A spin-8 Bose gas with collision energies 0, 5, 0, 4, 1, 6, 6, 6, 5: bounds for all particle numbers

N bosons of spin f = 8 share one spatial mode, so each has 17 states. With n_F the number of pairs of total spin F = 0, 2, 4, 6, 8, 10, 12, 14, 16,
H = 5 n₂ + 4 n₆ + n₈ + 6 n₁₀ + 6 n₁₂ + 6 n₁₄ + 5 n₁₆.
Bound the ground-state energy E_N for every N, and the energy per pair e = lim 2E_N/N².

After allowing for any numerical error, bounds are rounded outwards (lower ones down, upper ones up), and the certificate's constant and x_F terms down. Gaps and percentages come from the printed numbers, and pair fractions are rounded to sum to 1.

The energy per pair is linear in the fractions x_F of pairs with each F, and any condensate bounds it from above. In one Zeeman state the x_F are squared Clebsch–Gordan coefficients, and the energies are about 5 for |8⟩, 5.484 for |7⟩, 5.600 for |6⟩, 5.654 for |5⟩, 4.552 for |4⟩, 4.727 for |3⟩, 4.124 for |2⟩, 4.483 for |1⟩ and 4.241 for |0⟩. The lowest has x = (0, 0, 630/4199, 756/7429, 2772/28405, 2288/22287, 25025/215441, 2002/13547, 88088/310155). Among all superpositions of two Zeeman states, the following have the two lowest interior minima. The state √p |8⟩ + √(1 − p) |−7⟩ has at most 5 p² + (170/31) (1 − p)² + 4.5159 p(1 − p), which is at most 3.741 at p = 0.541. The state √p |8⟩ + √(1 − p) |−8⟩ has at most 5 p² + 5 (1 − p)² + 5.1756 p(1 − p), which is at most 3.794 at p = 1/2. Varying all 17 amplitudes gives e ≤ 3.691, with x ≈ (0.008, 0.081, 0.178, 0.157, 0.063, 0.012, 0.001, 0.019, 0.481).

For k = 1, …, 16, the rank-k multipole's square, N + 2 Σ R_k(F) n_F with the 6j symbol R_k(F) = 17{8 8 F; 8 8 k}, isn't negative. So G_k = Σ R_k(F) x_F ≥ −1/(N − 1), which tends to 0. Minimizing over the x_F under such conditions bounds e from below. Start from e ≥ 0 at x₀ = 1, and each time impose the violated one that gains most. Only the closest runners-up are named, and bounds come from the unrounded minima.
1. G₁ = (−72 x₀ − 69 x₂ − 62 x₄ − 51 x₆ − 36 x₈ − 17 x₁₀ + 6 x₁₂ + 33 x₁₄ + 64 x₁₆)/72 is −1 there. Imposing G₁ ≥ 0 gives e ≥ 2.440, at x₈ = 16/25 and x₁₆ = 9/25. In its place, G₁₁ (which was −1.0) would give 2.126, G₃ (which was −1.0) would give 0.396 and G₁₃ (which was −1.0) would give 0.211.
2. G₁₁ = (−78660 x₀ + 38985 x₂ − 29325 x₄ + 25845 x₆ − 25074 x₈ + 19861 x₁₀ + 17561 x₁₂ + 1721 x₁₄ + 16 x₁₆)/78660 is −0.204 there. Imposing G₁₁ ≥ 0 gives e ≥ 3.468, at x₄ ≈ 0.250, x₆ ≈ 0.283 and x₁₆ ≈ 0.467. In its place, G₈ (which was −0.13) would give 2.485, G₄ (which was −0.068) would give 2.446 and G₇ (which was −0.088) would give 2.445.
3. G₉ = (−17480 x₀ + 5175 x₂ + 690 x₄ − 3915 x₆ + 5084 x₈ − 5309 x₁₀ + 5110 x₁₂ + 2761 x₁₄ + 64 x₁₆)/17480 is −0.0518 there. Imposing G₉ ≥ 0 gives e ≥ 3.487, at x₄ ≈ 0.0786, x₆ ≈ 0.2901, x₈ ≈ 0.2074 and x₁₆ ≈ 0.4239. In its place, G₁₃ (which was −0.081) would give 3.485.
4. G₁₂ ≈ x₀ − 0.4939 x₂ + 0.3465 x₄ − 0.2138 x₆ − 0.008 x₈ + 0.343 x₁₀ + 0.0961 x₁₂ + 0.0055 x₁₄ + 4×10⁻⁵ x₁₆ is −0.0364 there. Imposing G₁₂ ≥ 0 gives e ≥ 3.508, at x₂ ≈ 0.0640, x₄ ≈ 0.2156, x₆ ≈ 0.1997, x₈ ≈ 0.0535 and x₁₆ ≈ 0.4672. In its place, G₇ (which was −0.046) would give 3.497.
5. G₆ = (136344 x₀ + 33787 x₂ − 57638 x₄ − 14231 x₆ + 48156 x₈ − 12701 x₁₀ − 29146 x₁₂ + 47489 x₁₄ + 10816 x₁₆)/136344 is −0.0402 there. Imposing G₆ ≥ 0 gives e ≥ 3.560, at x₂ ≈ 0.0423, x₄ ≈ 0.1536, x₆ ≈ 0.2045, x₈ ≈ 0.1258, x₁₀ ≈ 0.0361 and x₁₆ ≈ 0.4377. In its place, G₁₃ (which was −0.016) would give 3.527.
6. G₁₀ ≈ x₀ − 0.42325 x₂ + 0.21199 x₄ − 0.09315 x₆ + 0.05515 x₈ − 0.1218 x₁₀ + 0.34296 x₁₂ + 0.0667 x₁₄ + 0.00095 x₁₆ is −0.00143 there. Imposing G₁₀ ≥ 0 gives e ≥ 3.560, at x₂ ≈ 0.040, x₄ ≈ 0.152, x₆ ≈ 0.207, x₈ ≈ 0.128, x₁₀ ≈ 0.035, x₁₂ ≈ 0.002 and x₁₆ ≈ 0.436.
All 16 now hold. As Σ x_F = 1,
5 x₂ + 4 x₆ + x₈ + 6 x₁₀ + 6 x₁₂ + 6 x₁₄ + 5 x₁₆ ≥ 3.5603 + 1.494 G₁ + 8.194 G₁₁ + 1.189 G₉ + 3.6 G₁₂ + 1.327 G₆ + 0.2203 G₁₀ + 2.1694 x₀ + 0.8911 x₁₄,
so for every N, 3.5603 N(N − 1) − 16.0243 N ≤ 2E_N ≤ 3.691 N(N − 1). This certificate is rounded.

Unrounded, the best condensate has, for k ≤ 8, G₁ ≈ 0.052, G₂ ≈ 0.55, G₃ ≈ 0.17, G₄ ≈ 0.11, G₅ ≈ 0.13, G₆ ≈ 0.0029, G₇ ≈ 0.046, G₈ ≈ 0.0021. With its energy rounded up to 3.691, the excess of 0.1307 over 3.5603 comes from the certificate's terms (multiplier times value in the unrounded state), led by 1.494·0.0519 for G₁ (59%), 2.1694·0.00836 for x₀ (14%), 0.8911·0.0190 for x₁₄ (13%), 1.189·0.00736 for G₉ (7%) and 8.194·0.000518 for G₁₁ (3%).

Any q of the bosons have at least the q-particle ground energy, so that energy per pair also bounds e. It can be taken for the plain H, or after subtracting the best multiples of the G_k.
q | levels | e ≥, plain | e ≥, with G_k | gap | time
2 | 9 | 0.000 | 3.560 | 14% | 3 ms
3 | 41 | 0.999 | 3.560 | 14% | 0.3 s
4 | 177 | 2.446 | 3.560 | 14% | 2 s
Gaps are shares of 709/153 − 3.691, the gain over the mean pair energy. So 3.560 ≤ e ≤ 3.691. With the energy capped at that upper bound, the linear program proves that the optimal condensate has x₀ ≤ 0.036 and a spin per boson, √(72 G₁), of at most 2.51.

At finite N, the bounds on E_N are:
N | ≥ (same certificate) | ≥ (linear program at this N) | ≤ (diagonalization) | ≤ (condensate)
4 | −10.7 | 8.8 | 14.7 | 22.2
5 | −4.5 | 17.3 | 28.3 | 37.0
6 | 5.3 | 30.9 | 42.6 | 55.4
8 | 35.5 | 69.0 | 92.1 | 103.4